Lowest level of a dodecomino with free and attractive walls

· A · · ·
B C D · ·
E F G H I
J K L · ·

In the union of these 12 unit squares, a particle has the energy ∫|∇ψ|² + ∮αψ², so that ∂ψ/∂n + αψ = 0 on the boundary. Here α = −1 along the left of BEJ, the top of B and the right of I; and α = 0 (free, or Neumann) on every other wall. Bound the lowest eigenvalue λ, in the continuum. Also bound s = ∫ψ² over the walls with α = −1, for the normalized ground state.

Bounds are rounded outwards (lower ones down, upper ones up). Gaps and the bounds on s come from the printed numbers.

A constant ψ gives λ ≤ (−1×5)/12 = −5/12. Along a straight run of squares, the energy per unit probability is at least the lowest level of an interval with the same length and end coefficients.

direction | runs | length | α at the ends | level ≥
along x | A | 1 | 0, 0 | 0
along x | BCD, JKL | 3 | −1, 0 | −1.010
along x | EFGHI | 5 | −1, −1 | −1.026
along y | ACFK | 4 | 0, 0 | 0
along y | BEJ | 3 | −1, 0 | −1.010
along y | DGL | 3 | 0, 0 | 0
along y | H, I | 1 | 0, 0 | 0

No square's two runs are cheaper than E's, so slicing gives λ ≥ −2.036.

From above, try a piecewise bilinear ψ with these corner values:

 ·  1  1  ·  ·  ·
20  4  1  0  ·  ·
 8  3  1  0  0  0
 4  1  0  0  0  0
 3  1  0  0  ·  ·

Summed over A to L, ∫|∇ψ|² = (36 + 1036 + 40 + 6 + 154 + 28 + 4 + 0 + 0 + 40 + 6 + 0)/6 = 225 and ∫ψ² = (126 + 3244 + 202 + 12 + 652 + 70 + 4 + 0 + 0 + 202 + 12 + 0)/36 = 377/3. The integral of ψ² is 423 where α = −1. So λ ≤ −594/377 ≤ −1.575.

Hersch's method gives each shared edge its own number p, and adds p∫ψ² over that edge to the energy on one side and −p∫ψ² on the other, which changes nothing in total. Each square then separates into intervals with these Robin coefficients at their ends (α at walls), and λ is at least the lowest square's level. The table gives each interval's two coefficients and its ground state, with rounded constants and coordinates measured within the square, and adds up the exact levels, each rounded down.

square | x ends: ground state | y ends: ground state | level ≥
A | (0, 0): 1 | (−1.18, 0): cosh(1.35(1−y)) | −1.823
B | (−1, 1.86): sinh(0.886(1−x) + 0.52) | (0.87, −1): cosh(1.02y + 1.3) | −0.786 − 1.043 = −1.829
C | (−1.86, 1.27): cosh(1.88(1−x) + 0.82) | (0.86, 1.18): cos(1.31y − 0.58) | −3.523 + 1.722 = −1.801
D | (−1.27, 0): cosh(1.43(1−x)) | (0.22, 0): cos(0.453(1−y)) | −2.033 + 0.204 = −1.829
E | (−1, 1.04): sinh(0.994(1−x) + 1.9) | (0.66, −0.87): cosh(0.916y + 0.91) | −0.988 − 0.840 = −1.828
F | (−1.04, 1.37): sinh(0.996(1−x) + 0.92) | (0.62, −0.86): cosh(0.915y + 0.83) | −0.993 − 0.837 = −1.830
G | (−1.37, 1.27): cosh(1.38(1−x) + 1.6) | (0.39, −0.22): cos(0.282y − 0.94) | −1.897 + 0.079 = −1.818
H | (−1.27, 0.51): cosh(1.35(1−x) + 0.40) | (0, 0): 1 | −1.822
I | (−0.51, −1): cosh(1.35x − 0.40) | (0, 0): 1 | −1.823
J | (−1, 1.02): sinh(0.997(1−x) + 2.2) | (0, −0.66): cosh(0.913y) | −0.994 − 0.835 = −1.829
K | (−1.02, 0.97): cosh(1.03(1−x) + 1.8) | (0, −0.62): cosh(0.879y) | −1.056 − 0.772 = −1.828
L | (−0.97, 0): cosh(1.17(1−x)) | (0, −0.39): cosh(0.668y) | −1.380 − 0.447 = −1.827

Hence λ ≥ −1.830, set by F. Subdividing tightens this. Each row below uses the optimal p on its grid for the lower bound, and Rayleigh–Ritz with piecewise biquadratic functions for the upper one. Graded parts grow as 1:3:5:… from both ends.

parts per side | numbers p | functions | lower | upper | gap/(−upper) | time
1 | 15 | 67 | −1.827 | −1.753 | 4.2% | 10 ms
2 equal | 78 | 229 | −1.802 | −1.768 | 1.9% | 30 ms
4 graded | 348 | 841 | −1.7837 | −1.7745 | 0.52% | 50 ms
8 graded | 1464 | 3217 | −1.7781 | −1.7756 | 0.14% | 0.2 s
16 graded | 6000 | 12577 | −1.77648 | −1.77585 | 0.035% | 0.9 s

If α = −1 is changed to β, the old ground state shows that the new level is at most −1.77585 + (β + 1)s.

β | lower | upper | hence
−1.5 | −4.3199 | −4.3186 | s ≤ 5.09
−1.1 | −2.1975 | −2.1962 | s ≤ 4.22
−0.9 | −1.4042 | −1.4031 | s ≥ 3.71
−0.5 | −0.41410 | −0.41383 | s ≥ 2.72

The best biquadratic trial state has s = 3.97, with 57.7% along the left of BEJ, 42.3% along the top of B and <0.1% along the right of I.